Quenched free energy of a disordered interface between two walls

An interface has heights 0 to 3, and at each step stays level, with weight x, or moves by one. It then gains the weight u at height 0 or v at height 3. Steps are independently of type A with v = 3 or B with v = 4, equally likely, and x = 4 and u = 1 throughout. Bound γ = lim ⟨ln Z⟩/N = −βf per step.

Bounds are rounded outwards (lower ones down, upper ones up), as are the least and greatest ratios below. Gaps come from the printed numbers.

The state is the height. From the old state (row) to the new (column), the transfer matrices are A = [4 1 0 0; 1 4 1 0; 0 1 4 3; 0 0 1 12] and B = [4 1 0 0; 1 4 1 0; 0 1 4 4; 0 0 1 16].

By Jensen, averaging Z itself bounds γ from above: (1/2)A + (1/2)B = [8 2 0 0; 2 8 2 0; 0 2 8 7; 0 0 2 28]/2 has the characteristic polynomial 2λ⁴ − 52λ³ + 421λ² − 1344λ + 1463 and top eigenvalue 14.3417, so γ ≤ 2.6632. Multiplying each type's matrix by some c > 0 only adds ⟨ln c⟩ to γ, but can improve this annealed bound (Morita). Annealing shifts the types' frequencies to 0.431 and 0.569, and c = (4, 3) counters that. It gives [28 7 0 0; 7 28 7 0; 0 7 28 24; 0 0 7 96]/2, with eigenvalue 49.2050, and subtracting (1/2) ln 4 + (1/2) ln 3 leaves γ ≤ 2.6536. Such weights on runs of 2, 3 and 4 steps give 2.6535312, 2.6535312 and 2.6535312. From below, ln Z is convex in the entries' logarithms, so each entry may be replaced by its geometric mean: [4 1 0 0; 1 4 1 0; 0 1 4 3.46410; 0 0 1 13.8564] has eigenvalue 14.1994, and γ ≥ 2.6531.

End the product of matrices with the column e = (1, 2, 1, 2), which doesn't change γ. A step M after the k steps W multiplies Z by a weighted mean of the ratios of WMe's components to We's, whatever came earlier. So the mean logarithms of the least and greatest ratio bound γ.
k = 0: Ae = (6, 10, 12, 25): 5 to 25/2; Be = (6, 10, 14, 33): 5 to 33/2. So ln 5 ≤ γ ≤ (1/2) ln(25/2) + (1/2) ln(33/2), or 1.609 ≤ γ ≤ 2.665.
k = 1: AAe = (34, 58, 133, 312): 17/3 to 312/25; ABe = (34, 60, 165, 410): 17/3 to 82/5; BAe = (34, 58, 158, 412): 17/3 to 412/33; BBe = (34, 60, 198, 542): 17/3 to 542/33. So ln(17/3) ≤ γ ≤ (1/4) ln(312/25) + (1/4) ln(82/5) + (1/4) ln(412/33) + (1/4) ln(542/33), or 1.734 ≤ γ ≤ 2.662.
k = 2: AAAe = (194, 399, 1526, 3877): 97/17 to 12.427; AABe = (196, 439, 1950, 5085): 98/17 to 16.299; ABAe = (194, 424, 1926, 5102): 97/17 to 12.444; ABBe = (196, 472, 2478, 6702): 98/17 to 16.347; BAAe = (194, 399, 1838, 5125): 97/17 to 12.440; BABe = (196, 439, 2360, 6725): 98/17 to 16.323; BBAe = (194, 424, 2338, 6750): 97/17 to 12.454; BBBe = (196, 472, 3020, 8870): 98/17 to 16.366. The unrounded ratios give 1.746 ≤ γ ≤ 2.658.
k = 3: AAAAe = (1175, 3316, 18134, 48050): 6.056 to 12.394; AAABe = (1223, 3902, 23494, 62970): 6.304 to 16.242; AABAe = (1200, 3816, 23434, 63150): 300/49 to 12.419; AABBe = (1256, 4562, 30490, 82902): 314/49 to 16.304; ABAAe = (1175, 3628, 23126, 63338): 6.056 to 12.415; ABABe = (1223, 4312, 30054, 83060): 6.304 to 16.280; ABBAe = (1200, 4228, 30026, 83338): 300/49 to 12.435; ABBBe = (1256, 5104, 39162, 109460): 314/49 to 16.333; BAAAe = (1175, 3316, 22011, 63558): 6.056 to 12.402; BAABe = (1223, 3902, 28579, 83310): 6.304 to 16.256; BABAe = (1200, 3816, 28536, 83558): 300/49 to 12.425; BABBe = (1256, 4562, 37192, 109710): 314/49 to 16.314; BBAAe = (1175, 3628, 28251, 83838): 6.056 to 12.421; BBABe = (1223, 4312, 36779, 109960): 6.304 to 16.291; BBBAe = (1200, 4228, 36776, 110338): 300/49 to 12.440; BBBBe = (1256, 5104, 48032, 144940): 314/49 to 16.341. The unrounded ratios give 1.827 ≤ γ ≤ 2.656.

Gaps are relative to the plain annealed bound's excess over the last row's midpoint, 0.0097.
k | sequences | γ ≥ | γ ≤ | gap | time
3 | 16 | 1.827 | 2.656 | 8546% | <0.01 s
4 | 32 | 1.997 | 2.655 | 6784% | <0.01 s
5 | 64 | 2.227 | 2.654 | 4402% | <0.01 s
6 | 128 | 2.431 | 2.654 | 2299% | <0.01 s
7 | 256 | 2.554 | 2.654 | 1031% | <0.01 s
8 | 512 | 2.613 | 2.654 | 423% | <0.01 s
10 | 2,048 | 2.6475 | 2.6536 | 63% | 0.01 s
12 | 8,192 | 2.65267 | 2.65354 | 9.0% | 0.05 s
14 | 32,768 | 2.65340 | 2.65354 | 1.4% | 0.2 s
16 | 131,072 | 2.653513 | 2.653532 | 0.20% | 0.7 s
18 | 524,288 | 2.6535285 | 2.6535312 | 0.028% | 3 s

The periodic chain AB = [17 8 1 0; 8 18 8 4; 1 8 20 64; 0 1 16 196] grows at 2.6534 per step, below γ. Long pure stretches, with eigenvalues 12.3640 and 16.3267, give 2.6538, above γ.